Raising a lower bound with many small moment matrices: the valence electrons of AsH at 1.33 Å

AsH, with its nuclei 1.33 Å apart along z. We keep 6 electrons in 5 delocalized RHF/def2-TZVP orbitals, named by their main parts, and freeze the other 28. Filled in the mean field: 1 = s(As) + σ(As–H), 2 = s(As) − σ(As–H), 3 = px(As). Empty: 4 = py(As), 5 = σ*(As–H).

Let a_p and b_p remove an up and a down electron from orbital p, and E_pq = a_p†a_q + b_p†b_q. Then H = Σ h_pq E_pq + ½ Σ (pq|rs) (E_pq E_rs − δ_qr E_ps) is defined by these rounded integrals, with h_pq = h_qp and (pq|rs) = (qp|rs) = (rs|pq). Any others are set to zero. That can drop small repulsion integrals, apart from their mean field, which we add to h. With that and the rounding, this H is only a model of the active space. Energies are in millihartree.
h11 = −2688, h22 = −2272, h33 = −2023, h44 = −2030, h55 = −1762, h12 = 55, h15 = −121, h25 = −62
(11|11) = 487, (11|22) = 412, (11|33) = 376, (11|44) = 376, (11|55) = 452, (22|22) = 415, (22|33) = 347, (22|44) = 350, (22|55) = 405, (33|33) = 378, (33|44) = 340, (33|55) = 334, (44|44) = 386, (44|55) = 334, (55|55) = 478
(12|12) = 110, (13|13) = 64, (14|14) = 62, (15|15) = 71, (23|23) = 32, (24|24) = 34, (25|25) = 91, (34|34) = 22, (35|35) = 20, (45|45) = 20
(11|12) = −63, (11|15) = 19, (11|25) = 50, (22|12) = −6, (22|15) = −17, (22|25) = 11, (33|12) = 21, (33|15) = 39, (33|25) = −8, (44|12) = 26, (44|15) = 40, (44|25) = −12, (55|12) = −82, (55|15) = −33, (55|25) = 82
(12|15) = 29, (12|25) = −84, (13|23) = 28, (13|35) = 25, (14|24) = 30, (14|45) = 25, (15|25) = −39, (23|35) = 3, (24|45) = 2

E₀ is the lowest energy of this finite-basis H for 6 electrons with total spin 0. ⟨H⟩ is linear in the moments γ_pq = ⟨E_pq⟩ and Γ(pq|rs) = ⟨E_pq E_rs⟩ − δ_qr γ_ps, the spin-free one- and two-electron reduced density matrices (RDMs). As H is real, we can take the state to be real, with γ_pq = γ_qp and Γ(pq|rs) = Γ(rs|pq) = Γ(qp|sr). Minimizing ⟨H⟩ over all values of the moments that meet a chosen set of necessary conditions is a semidefinite program, and gives a lower bound (the variational 2-RDM method, or bootstrap).

Our operators are the excitations E_pq, the triplet excitations M_pq = √6 b_p†a_q, the singlet pairs S_pq = b_q a_p + b_p a_q, the triplet pairs T_pq = √6 a_q a_p, the hole pairs S† and T†, and c_p = √2 a_p and c†. The square roots only clear fractions. Averaging a state over all directions of its spin leaves γ and Γ unchanged, so we always do so, for trial states too. Then γ and Γ determine the averages of our operators' products. Normal ordering gives
⟨S_pq†S_rs⟩ = Γ(pr|qs) + Γ(ps|qr)
For holes, add 2δ_pq w_rs + 2δ_rs w_pq − δ_ps w_rq − δ_rq w_ps to each Γ(pq|rs), where w = δ − γ.

The N-representability conditions that we impose are:
- Sum rules, two for the number of electrons and one for the total spin: Σ γ_pp = 6, Σ_r Γ(pq|rr) = 5γ_pq and Σ_r Γ(pr|rq) = −γ_pq.
- Box bounds: 0 ≤ γ_pp ≤ 2, 0 ≤ Γ(pp|qq) ≤ 4, and any other γ is within ±1 and Γ within ±2.
- ⟨A†A⟩ ≥ 0 for each single operator A above.
- The square O†O has ⟨O†O⟩ ≥ 0 for every real combination O of the operators in a chosen basis, so that their moment matrix ⟨A†B⟩ is positive semidefinite. It has a block for each type of operator, and the constant 1 counts as type E. Complete blocks give the P (S, T), Q (S†, T†) and G (E, M) conditions.

This H is small enough to diagonalize, so we do that first. To make a trial state, we take the main kets of the exact lowest state, and optimize and round their amplitudes. This trial state, which we don't normalize, gives an upper bound. In its kets, pq creates the singlet pair a_p†b_q† + a_q†b_p†, and pp creates a_p†b_p†.
ψ = 500|11 22 33⟩ − 400|11 22 44⟩ − 36|11 33 55⟩ + 29|11 44 55⟩ − 19|22 33 55⟩ − 15|12 33 55⟩ + 15|22 44 55⟩ + 12|12 44 55⟩ − 9|11 33 44⟩ + 5|12 33 44⟩ − 5|22 33 44⟩ − 4|11 25 44⟩
Its energy is U ≈ −8589.048, and its correlation energy, counted from its first ket, is 31. The orbitals hold 2.00, 1.99, 1.22, 0.78 and 0.02 electrons, each rounded separately. By the gap we mean U minus the lower bound, and by a gain or loss a rise or fall of the lower bound. We also solve with complete blocks beforehand, and use that bound and E₀ to judge our progress and decide when to stop.

We start with these operators in the basis:
Complete blocks: E, M
The bound is then −8620.7.

Small matrices are cheaper than large ones, so instead of enlarging that basis we now choose small sets of operators of one type, and require each set's own moment matrix to be positive semidefinite. Sets may overlap. A step can start a new set, extend one, or merge two, and its cost is the number of new entries below the diagonal. At each step we look for moves that would rule out the current minimizer, and shortlist them by cheap estimates that use ψ. We try each candidate by solving again, and keep the one that gains most for its cost. Those that we show or work through are picked afterwards: the best of each sort of move, and a random sample of the others. Choices are made before rounding, and ties or very near ties are broken arbitrarily. Gains, losses and computed bounds follow from the rounded gaps, so a very small gain or loss shows as zero. Moments, matrix entries, weights and other diagnostics are each rounded from unrounded values, so they can disagree in the last digits, or show as zero when small. Numbers are computed in floating point unless they are called proved. Proved bounds are rounded outwards, and the windows between them come from the printed numbers, as do percentages. By the minimizer we mean the optimal moments, taken near their analytic centre if they aren't unique.

The dual solution is a certificate: it writes ⟨H⟩ as the bound plus nonnegative terms, such as weighted squares. A term's slack is its value in ψ, so the slacks add up to the gap and show where the bound, or ψ, falls short. In a tight certificate, an operator's square can therefore have a large weight only if the operator nearly annihilates ψ. A certificate's split into squares isn't unique, so squares that we quote in different places can come from different splits.

Step 1. The gap is 31.7. We try 18 candidates, and show 5.
Terms with most slack, taking at most one from each block: the square of M14 + 0.58 M24 + 0.46 M45 − 0.2 M41 + … with weight 28 has 6; the square of E13 + 0.98 E35 + 0.57 E23 + 0.2 E31 + … with weight 56 has 4.0.
The off-diagonal moments that lower the minimizer's energy most, relative to ψ, are Γ(13|13) = −0.18 (0.01 in ψ; coefficient 64 in ⟨H⟩, counting every term with this moment), Γ(14|14) = −0.20 (−0.01 in ψ; coefficient 62 in ⟨H⟩) and Γ(15|15) = −0.24 (−0.07 in ψ; coefficient 71 in ⟨H⟩).
The minimizer has Γ(24|24) = −0.22 (−0.02 in ψ; coefficient 34 in ⟨H⟩) and Γ(22|22) = 1.94 (1.99 in ψ). For A = S22† and B = S44†,
⟨A†A⟩ = 4 − 4γ22 + 2Γ(22|22) = 0.0863
⟨A†B⟩ = 2Γ(24|24) = −0.449, ⟨B†B⟩ = 4 − 4γ44 + 2Γ(44|44) = 2.17
So O = A + 0.2B has ⟨O†O⟩ = −0.0065, against 0.10 in ψ.
candidate | a violated O | ⟨O†O⟩ | in ψ | cost | gain
start {S11†, S33†, S44†} | S11† + 0.8 S33† + 0.7 S44† | −1.1 | 0.01 | 3 | 12.0
start {S22†, S33†} | S22† + 0.23 S33† | −0.0050 | 0.12 | 1 | 0.0
start {S22†, S44†} | S22† + 0.2 S44† | −0.0065 | 0.10 | 1 | 0.1
start {T15, T25} | T25 − 0.5 T15 | −0.0010 | 0.0034 | 1 | 0.0
start {T13†, T35†} | T13† − 0.01 T35† | −0.00013 | 0.0056 | 1 | 0.0
We start {S11†, S33†, S44†}.

Step 2. The gap is 19.70. We try 18 candidates, and show 6.
Terms with most slack: the square of M14 + 0.95 M24 + 0.23 M45 − 0.22 M42 + … with weight 25 has 5; the square of E35 + 0.53 E13 + 0.3 E23 + 0.09 E32 + … with weight 57 has 1.5.
Off the diagonal, the energy is lowered most by Γ(15|15) = −0.21 (−0.07 in ψ; coefficient 71 in ⟨H⟩), Γ(25|25) = −0.24 (−0.14 in ψ; coefficient 91 in ⟨H⟩) and Γ(14|24) = −0.13 (−0.01 in ψ; coefficient 60 in ⟨H⟩).
candidate | a violated O | ⟨O†O⟩ | in ψ | cost | gain
add S12† to {S11†, S33†, S44†} | S12† + 0.7 S33† + 0.6 S44† | −0.53 | 0.006 | 3 | 4.70
add S15† to {S11†, S33†, S44†} | S11† + S15† + 0.6 S33† + 0.5 S44† | −0.0086 | 0.0065 | 3 | 0.06
add S22† to {S11†, S33†, S44†} | S22† + 0.8 S33† + 0.7 S44† | −0.41 | 0.025 | 3 | 0.75
start {S11, S22, S55} | S55 + 0.1 S11 + 0.1 S22 | −0.036 | 0.026 | 3 | 1.28
start {S11†, S12†, S55†} | S11† − 0.2 S12† + 0.1 S55† | −0.0018 | 0.013 | 3 | 0.01
start {S12†, S33†, S44†} | S12† + 0.7 S33† + 0.6 S44† | −0.53 | 0.006 | 3 | 3.29
We add S12† to {S11†, S33†, S44†}.

Step 3. The gap is 15.00. We try 14 candidates, and show 7.
Slack in each block or other part of the certificate, leaving out any that rounds to zero: E 4.0, M 10.9, S† 0.1.
The minimizer has Γ(35|35) = −0.139 (0.00 in ψ; coefficient 20 in ⟨H⟩), Γ(25|25) = −0.241 (−0.14 in ψ; coefficient 91 in ⟨H⟩), Γ(22|22) = 1.96, Γ(23|23) = −0.11, Γ(33|33) = 1.38 and Γ(55|55) = 0.034. For O = S55 + 0.1 S22 + 0.1 S33,
⟨O†O⟩ = 2Γ(55|55) + 0.02Γ(22|22) + 0.02Γ(33|33) + 0.4Γ(25|25) + 0.4Γ(35|35) + 0.04Γ(23|23) = 0.068 + 0.039 + 0.028 − 0.096 − 0.056 − 0.004 = −0.021, against 0.041 in ψ.
candidate | a violated O | ⟨O†O⟩ | in ψ | cost | gain
add S22† to {S11†, S12†, S33†, S44†} | S22† + 0.8 S33† + 0.6 S44† | −0.70 | 0.029 | 4 | 8.02
add S25† to {S11†, S12†, S33†, S44†} | S11† + 0.6 S12† − 0.6 S25† + 0.36 S33† + 0.32 S44† | −0.0030 | 0.0020 | 4 | 0.06
start {S22, S33, S55} | S55 + 0.1 S22 + 0.1 S33 | −0.021 | 0.041 | 3 | 0.68
start {S11†, S55†} | S11† + 0.1 S55† | −0.0044 | 0.016 | 1 | 0.09
start {S15†, S25†} | S15† − 0.2 S25† | −0.00039 | 0.00013 | 1 | 0.01
start {S22†, S33†, S44†} | S22† + 0.8 S33† + 0.6 S44† | −0.70 | 0.029 | 3 | 5.39
start {S22†, S44†, S55†} | S22† + 0.2 S44† + 0.1 S55† | −0.059 | 0.084 | 3 | 2.21
We add S22† to {S11†, S12†, S33†, S44†}.

Step 4. The gap is 6.98. We try 13 candidates, and show 5.
Slack by part: single operators 0.1, E 3.0, M 3.2, S† 0.7.
Terms with most slack: the square of M15 + 0.43 M25 + 0.4 M22 + 0.29 M55 + … with weight 69 has 1.2; the square of E35 + 0.19 E13 + 0.09 E53 + … with weight 68 has 1.1; the square of S12† + 0.92 S11† + 0.57 S22† + 0.27 S33† + … with weight 55 has 0.5.
The minimizer has Γ(44|44) = 0.55 (0.78 in ψ), Γ(35|35) = −0.13 (0.00 in ψ; coefficient 20 in ⟨H⟩), Γ(45|45) = −0.05 (0.00 in ψ; coefficient 20 in ⟨H⟩), Γ(33|33) = 1.46, Γ(34|34) = −0.88 and Γ(55|55) = 0.03. For O = S55 + 0.9 S44 + 0.6 S33,
⟨O†O⟩ = 2Γ(55|55) + 1.62Γ(44|44) + 0.72Γ(33|33) + 3.6Γ(45|45) + 2.4Γ(35|35) + 2.16Γ(34|34) = 0.06 + 0.89 + 1.05 − 0.18 − 0.31 − 1.90 = −0.39, against 0.073 in ψ.
candidate | a violated O | ⟨O†O⟩ | in ψ | cost | gain
add S55† to {S11†, S12†, S22†, S33†, S44†} | S22† + 0.9 S11† + 0.2 S55† + 0.1 S44† | −0.091 | 0.048 | 5 | 3.50
start {S11, S22, S55} | S55 + 0.1 S11 + 0.1 S22 | −0.014 | 0.026 | 3 | 0.50
start {S33, S44, S55} | S55 + 0.9 S44 + 0.6 S33 | −0.39 | 0.073 | 3 | 1.13
start {S11†, S22†, S55†} | S11† + S22† + 0.2 S55† | −0.065 | 0.034 | 3 | 1.22
start {S11†, S55†} | S11† + 0.08 S55† | −0.0040 | 0.0073 | 1 | 0.20
We add S55† to {S11†, S12†, S22†, S33†, S44†}.

Step 5. The gap is 3.48. We try 11 candidates, and show 6.
Slack by part: E 1.68, M 1.42, S† 0.38.
Terms with most slack: the square of E35 + 0.51 E13 + 0.22 E23 + 0.09 E53 + … with weight 42 has 0.7; the square of M45 − 0.28 M14 − 0.1 M54 + … with weight 12 has 0.7.
Off the diagonal, the energy is lowered most by Γ(13|31) = −1.27 (−1.22 in ψ; coefficient 64 in ⟨H⟩), Γ(35|35) = −0.12 (0.00 in ψ; coefficient 20 in ⟨H⟩), Γ(23|32) = −1.27 (−1.21 in ψ; coefficient 32 in ⟨H⟩) and Γ(25|25) = −0.160 (−0.143 in ψ; coefficient 91 in ⟨H⟩).
The minimizer has Γ(35|35) = −0.12 (0.00 in ψ; coefficient 20 in ⟨H⟩), Γ(45|45) = −0.07 (0.00 in ψ; coefficient 20 in ⟨H⟩), Γ(33|33) = 1.27, Γ(34|34) = −0.95, Γ(44|44) = 0.73 and Γ(55|55) = 0.02. For O = S55 + 0.8 S44 + 0.6 S33,
⟨O†O⟩ = 2Γ(55|55) + 1.28Γ(44|44) + 0.72Γ(33|33) + 3.2Γ(45|45) + 2.4Γ(35|35) + 1.92Γ(34|34) = 0.04 + 0.93 + 0.91 − 0.22 − 0.29 − 1.82 = −0.45, against 0.041 in ψ.
candidate | a violated O | ⟨O†O⟩ | in ψ | cost | gain
add S15† to {S11†, S12†, S22†, S33†, S44†, S55†} | S15† + 0.9 S12† + 0.37 S33† + 0.3 S44† | −0.0034 | 0.0034 | 6 | 0.11
add S25† to {S11†, S12†, S22†, S33†, S44†, S55†} | S12† − S25† + 0.45 S33† + 0.36 S44† | −0.0052 | 0.0052 | 6 | 0.10
start {S22, S33, S55} | S55 + 0.1 S33 + 0.08 S22 | −0.0060 | 0.038 | 3 | 0.03
start {S33, S44, S55} | S55 + 0.8 S44 + 0.6 S33 | −0.45 | 0.041 | 3 | 1.64
start {S13†, S23†} | S13† + 0.3 S23† | −0.00057 | 0.00069 | 1 | 0.00
start {T13†, T23†} | T13† + 0.3 T23† | −0.0014 | 0.0021 | 1 | 0.00
We start {S33, S44, S55}.

Step 6. The gap is 1.844. We try 13 candidates, and show 5.
Slack by part: E 0.99, M 0.33, S 0.26, S† 0.26.
Terms with most slack: the square of E12 − 0.53 E55 + 0.4 E44 − 0.78 + … with weight 176 has 0.34; the square of S55 + 0.54 S44 + 0.43 S33 with weight 7.4 has 0.26; the square of S11† + 0.83 S12† + 0.67 S22† + 0.21 S33† + … with weight 76 has 0.22.
candidate | a violated O | ⟨O†O⟩ | in ψ | cost | gain
add S22 to {S33, S44, S55} | S55 + 0.4 S44 + 0.3 S33 + 0.1 S22 | −0.021 | 0.017 | 3 | 0.233
add S25† to {S11†, S12†, S22†, S33†, S44†, S55†} | S11† − 0.9 S25† + 0.4 S33† + 0.3 S44† + 0.06 S55† | −0.011 | 0.0051 | 6 | 0.151
start {S15, S25} | S25 − 0.6 S15 | −0.00090 | 0.0013 | 1 | 0.026
start {S15†, S33†, S44†} | S15† + 0.24 S33† + 0.17 S44† | −0.0025 | 0.0015 | 3 | 0.031
start {T15, T25} | T25 − 0.6 T15 | −0.0033 | 0.0035 | 1 | 0.044
We add S22 to {S33, S44, S55}.

Step 7. The gap is 1.611. We try 13 candidates, and show 4.
The minimizer has γ33 = 1.33 (1.22 in ψ). For A = S15†, B = S33† and C = S44†,
⟨A†A⟩ = 2 − γ11 − γ55 + Γ(11|55) + Γ(15|51) = 0.0018
⟨A†B⟩ = 2Γ(13|53) = −0.009, ⟨B†B⟩ = 4 − 4γ33 + 2Γ(33|33) = 1.345
⟨A†C⟩ = 2Γ(14|54) = −0.012, ⟨B†C⟩ = 2Γ(34|34) = −1.860, ⟨C†C⟩ = 4 − 4γ44 + 2Γ(44|44) = 2.636
So O = A + 0.4B + 0.3C has ⟨O†O⟩ = −0.0066, against 0.0014 in ψ.
candidate | a violated O | ⟨O†O⟩ | in ψ | cost | gain
add S11 to {S22, S33, S44, S55} | S55 + 0.3 S44 + 0.24 S33 + 0.1 S22 + 0.05 S11 | −0.0092 | 0.011 | 4 | 0.186
add S15† to {S11†, S12†, S22†, S33†, S44†, S55†} | S15† + 0.4 S33† + 0.3 S44† | −0.0066 | 0.0014 | 6 | 0.386
start {S15†, S33†, S44†} | S15† + 0.4 S33† + 0.3 S44† | −0.0066 | 0.0014 | 3 | 0.089
start {T15, T25} | T25 − 0.6 T15 | −0.0029 | 0.0035 | 1 | 0.039
We add S15† to {S11†, S12†, S22†, S33†, S44†, S55†}.

Step 8. The gap is 1.225. We try 10 candidates, and show 4.
Slack by part: E 0.46, M 0.23, S 0.24, S† 0.30.
Terms with most slack: the square of E12 − 0.5 E55 − 0.43 E25 − 0.75 + … with weight 203 has 0.35; the square of S55 + 0.24 S44 + 0.21 S33 + 0.08 S22 with weight 17 has 0.24; the square of S11† + 0.95 S12† + 0.64 S22† + 0.47 S15† + … with weight 74 has 0.19.
candidate | a violated O | ⟨O†O⟩ | in ψ | cost | gain
add S11 to {S22, S33, S44, S55} | S55 + 0.08 S22 + 0.05 S11 + 0.05 S33 | −0.0077 | 0.014 | 4 | 0.243
start {S15, S25} | S25 − 0.6 S15 | −0.00075 | 0.0013 | 1 | 0.021
start {T15, T25} | T25 − 0.6 T15 | −0.0028 | 0.0035 | 1 | 0.039
start {T14†, T24†} | T14† + 0.6 T24† | −0.012 | 0.0021 | 1 | 0.030
We add S11 to {S22, S33, S44, S55}.

Step 9. The gap is 0.982. We try 8 candidates, and show 4.
The minimizer has γ33 = 1.32 (1.22 in ψ). For A = S25†, B = S33† and C = S44†,
⟨A†A⟩ = 2 − γ22 − γ55 + Γ(22|55) + Γ(25|52) = 0.0015
⟨A†B⟩ = 2Γ(23|53) = −0.0053, ⟨B†B⟩ = 4 − 4γ33 + 2Γ(33|33) = 1.369
⟨A†C⟩ = 2Γ(24|54) = −0.0062, ⟨B†C⟩ = 2Γ(34|34) = −1.885, ⟨C†C⟩ = 4 − 4γ44 + 2Γ(44|44) = 2.620
So O = A + 0.55B + 0.4C has ⟨O†O⟩ = −0.0054, against 0.0050 in ψ.
candidate | a violated O | ⟨O†O⟩ | in ψ | cost | gain
add S12 to {S11, S22, S33, S44, S55} | S55 + 0.08 S22 − 0.06 S12 + 0.05 S11 | −0.0038 | 0.00094 | 5 | 0.529
add S25 to {S11, S22, S33, S44, S55} | S55 + 0.9 S25 + 0.4 S44 + 0.32 S33 + 0.07 S22 + 0.05 S11 | −0.0017 | 0.012 | 5 | 0.007
add S25† to {S11†, S12†, S15†, S22†, S33†, S44†, S55†} | S25† + 0.55 S33† + 0.4 S44† | −0.0054 | 0.0050 | 7 | 0.025
start {T14†, T24†} | T14† + 0.6 T24† | −0.0083 | 0.0021 | 1 | 0.031
We add S12 to {S11, S22, S33, S44, S55}.

We stop here, because the gap meets our target of 0.638. We did try 8 more candidates, which would have gained up to 0.099, but we leave them out. We end with 2 sets and 36 entries, for which the bound is −8589.501 and the gap is 0.453:
set | loss if removed
S11, S12, S22, S33, S44, S55 | 2.92
S11†, S12†, S15†, S22†, S33†, S44†, S55† | 22.20

Completing every block, which gives all of P, Q and G, would leave a gap of 0.346. Adding the T1 and T2 conditions as well, ⟨O†O + OO†⟩ ≥ 0 for every cubic O, would leave 0.040.

The sum-of-squares certificate for the conditions that we chose, rounded to rational numbers and verified in exact arithmetic, proves E₀ ≥ −8589.502. These are some of its main squares:
weight | operator | slack
151 | S12† + 0.32 S15† + 0.18 S11† + 0.1 S44† + … | 0.037
140 | S55 + 0.07 S22 − 0.06 S12 + 0.04 S11 + … | 0.034
134 | E12 + 0.55 E44 + 0.54 E33 − 1.39 + … | 0.150
106 | E25 − 0.48 E15 − 0.23 E21 − 0.59 + … | 0.047
78 | S11† + 0.79 S22† + 0.17 S33† + 0.16 S44† + … | 0.015
12 | S15† − 0.63 S22† + 0.44 S33† + 0.32 S44† + … | 0.022
Since S12† puts an electron into the nearly full s(As) + σ(As–H), it nearly annihilates ψ, and its square averages to only 0.0038 there.
To see why S55 and S22 go together, note that S55|11 33 55⟩ = S22|11 22 33⟩. These kets have amplitudes −36 and 500 in ψ, so they cancel in S55 + 0.072 S22. Its square averages to 0.013 in ψ, against 0.033 for S55 alone.
The sum E33 + E44 counts the electrons in px(As) and py(As) together, and that number fluctuates much less than its parts: its variance is 0.002 in ψ, against 1.0 for E44 alone.

With the trial state, we have proved −8589.502 ≤ E₀ ≤ −8589.048, a window of 0.454, or 1.5% of ψ's correlation energy. Our earlier diagonalization gave E₀ ≈ −8589.085, so the lower bound is off by 0.417 and the upper by 0.037.